Borromean windows of AABC and its parts, in Gaussian wells

Particles move in the three-dimensional continuum at zero total momentum, with H = Σkᵢpᵢ² + gΣxᵢⱼ v(rᵢⱼ), p = −i∇ and v(r) = −exp(−r²). Here k = ħ²/2m is 1/10 for A, 1 for B and 1 for C, and x is 0 for AA, 1 for AB, 1 for AC and 0.91 for BC. Like particles are bosons. For AAB, AAC, ABC and AABC, numbered as written, bound the critical g above which H has negative spectrum. Which can be bound while none of their parts is?

Bounds are rounded outwards (lower ones down, upper ones up), which can only narrow a proved window. The table's ratios come from the printed bounds, and are also rounded outwards.

Counting nodes at zero energy shows that p² + gv first binds at g₀ ∈ [2.684, 2.6841]. So a pair binds at g₀(kᵢ + kⱼ)/x, which is in [2.952, 2.953] for AB, [2.952, 2.953] for AC and [5.898, 5.900] for BC.
If the kinetic energy T is at least Σaᵢⱼpᵢⱼ², with each pᵢⱼ conjugate to rᵢⱼ, then H ≥ 0 for g ≤ g₀ min(a/x). The naive shares (kᵢ + kⱼ)/(number of bodies − 1) drop each pair's overall motion, and Hall and Post's (kᵢ + kⱼ)(mᵢ + mⱼ)/Σm do not. Better still, take a simplex with squared edges Dᵢⱼ, put (Dⱼₗ − Dᵢₗ)/2Dᵢⱼ of each spectator's pₗ into pᵢⱼ, match T whenever pᵢ = −pⱼ and the rest vanish, and tune D until a is nearly proportional to x. Shares and their equations are exact rationals, used unrounded, and decimals of a/x are rounded down. In the other direction, a trial state has negative energy above g = ⟨T⟩/⟨−Σxv⟩.

AAB. For AB, the naive a/x = 11/20 gives 1.476, and Hall and Post's 0.5761 gives 1.546. Edges D₁₂ = 10 and D₁₃ = 14 give p₁₂ = (p₁ − p₂)/2 and p₁₃ = (p₁ − p₃)/2 + (1/7)p₂. Matching needs
a₁₂ + (25/98) a₁₃ = 0.2
(1/4) a₁₂ + 1.4133 a₁₃ ≈ 1.1
so T ≈ 0.001512 p₁₂² + 0.7781 (p₁₃² + p₂₃²). Now a/x ≥ 0.7780, and nothing binds up to 2.088. A Gaussian with ⟨r²⟩ ≈ (2.15, 3.00) has ⟨T⟩ ≤ 1.169 and ⟨Σxv⟩ ≤ −0.3848, so its energy is negative from g = 3.038.

AAC. For AC, the naive a/x = 11/20 gives 1.476, and Hall and Post's 0.5761 gives 1.546. Edges D₁₂ = 10 and D₁₃ = 14 give p₁₂ = (p₁ − p₂)/2 and p₁₃ = (p₁ − p₃)/2 + (1/7)p₂. Matching needs
a₁₂ + (25/98) a₁₃ = 0.2
(1/4) a₁₂ + 1.4133 a₁₃ ≈ 1.1
so T ≈ 0.001512 p₁₂² + 0.7781 (p₁₃² + p₂₃²). Now a/x ≥ 0.7780, and nothing binds up to 2.088. A Gaussian with ⟨r²⟩ ≈ (2.15, 3.00) has ⟨T⟩ ≤ 1.169 and ⟨Σxv⟩ ≤ −0.3848, so its energy is negative from g = 3.038.

ABC. For AB, AC and BC, the naive a/x = (11/20, 11/20, 1.098) gives 1.476, and Hall and Post's (1.008, 1.008, 0.3663) gives only 0.983. Edges D₁₂ = 29, D₁₃ = 29 and D₂₃ = 48 give p₁₂ = (p₁ − p₂)/2 + (19/58)p₃, p₁₃ = (p₁ − p₃)/2 + (19/58)p₂ and p₂₃ = (p₂ − p₃)/2. Matching needs
a₁₂ + 0.0297 a₁₃ + (1/4) a₂₃ ≈ 1.1
0.0297 a₁₂ + a₁₃ + (1/4) a₂₃ ≈ 1.1
0.6849 a₁₂ + 0.6849 a₁₃ + a₂₃ ≈ 2
so T ≈ 0.8730 p₁₂² + 0.8730 p₁₃² + 0.8042 p₂₃². Now a/x ≥ (0.8730, 0.8730, 0.8836), and nothing binds up to 2.343. A Gaussian with ⟨r²⟩ ≈ (2.72, 2.72, 4.42) has ⟨T⟩ ≤ 1.853 and ⟨Σxv⟩ ≤ −0.5394, so its energy is negative from g = 3.436.

AABC. For AB, AC and BC, the naive a/x = (11/30, 11/30, 0.7326) gives 0.984, and Hall and Post's (11/20, 11/20, 0.1998) gives only 0.536. Edges D₁₂ = 33, D₁₃ = 58, D₁₄ = 58 and D₃₄ = 89 give p₁₂ = (p₁ − p₂)/2, p₁₃ = (p₁ − p₃)/2 + (25/116)p₂ + (31/116)p₄, p₁₄ = (p₁ − p₄)/2 + (25/116)p₂ + (31/116)p₃ and p₃₄ = (p₃ − p₄)/2. Matching needs
a₁₂ + 0.1619 a₁₃ + 0.1619 a₁₄ ≈ 0.2
(1/4) a₁₂ + 1.5120 a₁₃ + 0.0569 a₁₄ + (1/4) a₃₄ ≈ 1.1
(1/4) a₁₂ + 0.0569 a₁₃ + 1.5120 a₁₄ + (1/4) a₃₄ ≈ 1.1
1.1773 a₁₃ + 1.1773 a₁₄ + a₃₄ ≈ 2
so T ≈ 0.002 p₁₂² + 0.6116 (p₁₃² + p₂₃²) + 0.6116 (p₁₄² + p₂₄²) + 0.5598 p₃₄². Now a/x ≥ (0.6116, 0.6116, 0.6151), and nothing binds up to 1.641. A Gaussian with ⟨r²⟩ ≈ (1.64, 2.85, 2.85, 4.33) has ⟨T⟩ ≤ 2.223 and ⟨Σxv⟩ ≤ −0.9275, so its energy is negative from g = 2.397.

Sums of correlated Gaussians (their number and time in brackets) give upper bounds. The last column is the critical g relative to the g at which one of the cluster's pairs first binds, so it is at most 1.
cluster | critical g ≥ | ≤, small basis | ≤, large basis | ratio
AAB | 2.088 | 2.471 (8, 0.1 s) | 2.467 (32, 1 s) | [0.707, 0.836]
AAC | 2.088 | 2.471 (8, 0.2 s) | 2.467 (32, 1.1 s) | [0.707, 0.836]
ABC | 2.343 | 2.793 (8, 0.1 s) | 2.745 (32, 0.6 s) | [0.793, 0.930]
AABC | 1.641 | 2.059 (10, 0.2 s) | 2.050 (48, 4.7 s) | [0.555, 0.695]
AAB is bound with no bound part for 2.467 < g ≤ 2.952. AAC is bound with no bound part for 2.467 < g ≤ 2.952. ABC is bound with no bound part for 2.745 < g ≤ 2.952. AABC is bound with no bound part for 2.050 < g ≤ 2.088.